Cutting the cation of acepentalene into fragments: lower bounds in the extended Hubbard model

The neutral parent is C₁₀H₆, with the SMILES C1=CC2=C3C1=CC=C3C=C2. Its 10 carbons, numbered in that order, have one π orbital each, and the 12 bonds are 1–2–…–10, 1–5, 3–10 and 4–8. The Hamiltonian is H = −t Σ hᵢⱼ + U Σ nᵢ↑nᵢ↓ + V Σ (nᵢ − 1)(nⱼ − 1), where hᵢⱼ = Σσ (c†ᵢσ cⱼσ + h.c.) hops along a bond. Here t = 1, U = 6 and V = 1.5 on the bonds, so energies are in units of t.

We bound E₀, the lowest energy of this finite lattice model with nine π electrons, using interacting pieces of at most six atoms.

Bounds are rounded outwards (lower ones down, upper ones up). Gaps and percentages come from the printed numbers.

From above, the best determinant found gives −5.703 and a Lanczos vector of spin 1/2 over 52,920 determinants gives E₀ ≤ −7.027, with a hopping energy of −10.0. For a lower bound, put xᵢ = nᵢ − 1 and qᵢ = xᵢ²/2. Since Σxᵢ = −1, the on-site terms equal 6Σqᵢ − 3, and any multiple μ(Σxᵢ + 1) can be subtracted. If H is cut into pieces, E₀ is at least the sum of their lowest eigenvalues, each taken over all electron numbers N and spins S (Anderson's bound).

Start with the stars (an atom and its neighbours). Each term is shared equally among those of the 10 pieces that contain it. Here μ = −1.8, which leaves a constant of −1.2. Like pieces share a row.

piece | how many | N, S | energy ≥
−0.5(h₁₂ + h₂₃) + 2(q₁ + q₂) + 1.5q₃ + 0.6(x₁ + x₂) + 0.45x₃ + 0.75(x₁x₂ + x₂x₃) | 6 | 3, 1/2 | −0.851
−0.5(h₁₅ + h₄₅ + h₅₆) + 2(q₁ + q₆) + 1.5(q₄ + q₅) + 0.6(x₁ + x₆) + 0.45(x₄ + x₅) + 0.75(x₁x₅ + x₄x₅ + x₅x₆) | 3 | 3, 1/2 | −1.168
−0.5(h₃₄ + h₄₅ + h₄₈) + 1.5(q₃ + q₄ + q₅ + q₈) + 0.45(x₃ + x₄ + x₅ + x₈) + 0.75(x₃x₄ + x₄x₅ + x₄x₈) | 1 | 2, 0 | −1.259

So E₀ ≥ −1.2 − 6×0.851 − 3×1.168 − 1.259 = −11.069. The pieces' ground states disagree: ⟨h₁₅⟩ is 0.98 in {1, 4, 5, 6} but 1.37 in {1, 2, 5} (the symmetry-averaged trial state has 0.80), and ⟨q₃⟩ is 0.107 in {1, 2, 3} but 0.410 in {3, 4, 5, 8} (the trial state has 0.142). Moving a little of a term to the piece where it contributes the higher energy raises the sum.

The next table tunes the shares, then adds a free-electron piece that spans the whole graph (its minimum is −Σ|one-electron levels|), and then lets overlapping pieces trade terms Sᵢ·Sⱼ, xᵢxⱼ and longer hops that cancel in the sum. Each entry has its own tuned μ.

pieces | how many | atoms in each | equal | tuned | free piece | trades | gap/hopping energy | seconds
bonds | 12 | 2 | −18.41 | −18.18 | −11.73 | −11.73 | 47% | 0.4
stars | 10 | 3–4 | −11.06 | −9.86 | −9.77 | −9.26 | 22% | 1.8
connected triples | 18 | 3 | −12.72 | −11.63 | −10.62 | −10.12 | 31% | 1.5
pentagons | 3 | 5 | −8.76 | −8.76 | −8.66 | −8.62 | 16% | 1.4
connected sets of four | 31 | 4 | −12.14 | −9.50 | −9.47 | −8.85 | 18% | 5.8
bonds with all their neighbours | 12 | 4–6 | −10.77 | −9.15 | −9.14 | −8.32 | 13% | 12

For the bonds with all their neighbours, the three steps remove 43%, 0.3% and 22% of the equal shares' gap.

Here is a whole certificate on the pentagons, with the shares from the column “free piece” rounded. Here μ = −2.04, which leaves a constant of −0.96. Copies are images under the symmetries of H. A piece's slack is its mean in the symmetry-averaged trial state less its bound.

piece | copies | N, S | energy ≥ | slack
−0.97h₁₂ − 0.81(h₁₅ + h₂₃) − 0.45(h₃₄ + h₄₅) + 6(q₁ + q₂) + 3(q₃ + q₅) + 2q₄ + 2.02(x₁ + x₂) + 1.02(x₃ + x₅) + 0.68x₄ + 1.5(x₁x₂ + x₁x₅ + x₂x₃) + 0.75(x₃x₄ + x₄x₅) | 3 | 5, 1/2 | −1.976 | 0.366
−0.03(h₁₂ + h₆₇ + h₉,₁₀) − 0.19(h₁₅ + h₂₃ + h₃,₁₀ + h₅₆ + h₇₈ + h₈₉) − 0.1(h₃₄ + h₄₅ + h₄₈) + 0.02(x₁ + x₂ + x₆ + x₇ + x₉ + x₁₀) | 1 | free | −1.785 | 0.546

So E₀ ≥ −0.96 − 3×1.976 − 1.785 = −8.673. The slacks of all copies add up to 1.644, which is this certificate's gap up to rounding, and 67% of that lies in the piece on {1, 2, 3, 4, 5} and its images. The best entry in the table of all the cuts gives −8.32 ≤ E₀ ≤ −7.027.